The hyperfine ground state of a donor with 21 nuclei

A spin 1/2, S₁, has H = Σ A S₁·I (model values, MHz) with 1 × ²⁰⁹Bi (I = 9/2, A = 50), 2 × ²⁹Si (I = 1/2, A = 6), 2 × ²⁹Si (I = 1/2, A = 4), 4 × ²⁹Si (I = 1/2, A = 3), 6 × ²⁹Si (I = 1/2, A = 2) and 6 × ²⁹Si (I = 1/2, A = 1). Bound the lowest energy E₀.

Bounds are rounded outwards (lower ones down, upper ones up), term by term in the sums for δ. Errors come from the printed bounds.

E₀ is at least the sum of the minima of H's parts, and for spins a ≤ b a dot product lies between −a(b+1) and ab. Nucleus by nucleus, E₀ ≥ −50×(1/2)×(9/2 + 1) − 2×6×(1/2)×(1/2 + 1) − 2×4×(1/2)×(1/2 + 1) − 4×3×(1/2)×(1/2 + 1) − 6×2×(1/2)×(1/2 + 1) − 6×1×(1/2)×(1/2 + 1) = −175.

Call the groups' total spins S₂ to S₇. A star of bonds has no sign problem, so by Perron–Frobenius the ground state has each at its largest size, K = 9/2 for S₂, 2×1/2 = 1 for S₃, 2×1/2 = 1 for S₄, 4×1/2 = 2 for S₅, 6×1/2 = 3 for S₆ and 6×1/2 = 3 for S₇. Lieb–Mattis gives its total spin, S = |9/2 + 1 + 1 + 2 + 3 + 3 − 1/2| = 14. The collinear state gives E₀ ≤ −(1/2)×(50×9/2 + 6×1 + 4×1 + 3×2 + 2×3 + 1×3) = −125, and group by group E₀ ≥ −50×(1/2)×(9/2 + 1) − 6×(1/2)×(1 + 1) − 4×(1/2)×(1 + 1) − 3×(1/2)×(2 + 1) − 2×(1/2)×(3 + 1) − 1×(1/2)×(3 + 1) = −158.

Slice the couplings into nested layers, each with one coupling to a sum of spins S(…):
  44 S₁·S₂ ≥ −44×(1/2)×(9/2 + 1) = −121
  2 S₁·S(2,3) ≥ −2×(1/2)×(11/2 + 1) = −6.5
  S₁·S(2,3,4) ≥ −1×(1/2)×(13/2 + 1) = −3.75
  S₁·S(2,3,4,5) ≥ −1×(1/2)×(17/2 + 1) = −4.75
  S₁·S(2…6) ≥ −1×(1/2)×(23/2 + 1) = −6.25
  S₁·S(2…7) ≥ −1×(1/2)×(29/2 + 1) = −7.75
So E₀ ≥ −150.

For spin 1/2 and A > 0 the ground state has every group up and the central spin down, mixed with single flip-flops. Its energy is −ΣAK/2 − δ, where the secular equation reads δ = Σ A²K/(2ΣAK + 2δ − A). Here 2ΣAK = 500 and A²K = 50²×9/2 = 11250, 6²×1 = 36, 4²×1 = 16, 3²×2 = 18, 2²×3 = 12, 1²×3 = 3. The right side falls with δ, so upper and lower bounds alternate, starting from half the largest A:
  δ ≤ 25 gives δ ≥ 11250/500 + 36/544 + 16/546 + 18/547 + 12/548 + 3/549 ≥ 22.5 + 0.06 + 0.02 + 0.03 + 0.02 + 0.005 = 22.635
  δ ≥ 22.635 gives δ ≤ 11250/495.27 + 36/539.27 + 16/541.27 + 18/542.27 + 12/543.27 + 3/544.27 ≤ 22.72 + 0.07 + 0.03 + 0.04 + 0.03 + 0.006 = 22.896
  δ ≤ 22.896 gives δ ≥ 11250/495.792 + 36/539.792 + 16/541.792 + 18/542.792 + 12/543.792 + 3/544.792 ≥ 22.69 + 0.066 + 0.029 + 0.033 + 0.022 + 0.005 = 22.845
  δ ≥ 22.845 gives δ ≤ 11250/495.69 + 36/539.69 + 16/541.69 + 18/542.69 + 12/543.69 + 3/544.69 ≤ 22.696 + 0.067 + 0.03 + 0.034 + 0.023 + 0.006 = 22.856
So E₀ ≥ −(500/4 + 22.856) = −147.856, and E₀ ≤ −147.845.

From above, couple spins of sizes a and b to c (a ⊗ b → c), step by step. In a coupled state Sᵢ acts as gᵢS(X) (projection theorem), with g = 1 at first. Joining X to Y adds the energy G times the product S(X)·S(Y), where G = Σ A gᵢgⱼ over the bonds between them:
  Align S(3…7) to 10: g = 1/10 for spin 1, 1/5 for spin 2 and 3/10 for spin 3.
  S₁ with S₂, 1/2 ⊗ 9/2 → 4: product (20 − 0.75 − 24.75)/2 = −2.75, G = 50, energy −137.5; g scales by (0.75 − 2.75)/20 = −1/10 and 11/10.
  S(1,2) with S(3…7), 4 ⊗ 10 → 14: product (210 − 20 − 110)/2 = 40, G = 6×(−1/10)×(1/10) + 4×(−1/10)×(1/10) + 3×(−1/10)×(1/5) + 2×(−1/10)×(3/10) + 1×(−1/10)×(3/10) = −0.25, energy −10.
So E₀ ≤ −137.5 − 10 = −147.5, with S = 14.

Diagonalizing 7 states certifies −147.8520 ≤ E₀ ≤ −147.8519 MHz. Measured from the upper end, and relative to the 22.8519 that it gains below the collinear state, the errors are 119% for nuclei, 44% for groups, 9.4% for layers, 0.018% for δ's lower bound on E₀ and 1.5% for the coupled state. At total Sᶻ = 14, ⟨Sᶻ⟩ ≈ −0.416 for S₁, 4.416 for S₂, 1.000 for S₃, 1.000 for S₄, 2.000 for S₅, 3.000 for S₆ and 3.000 for S₇.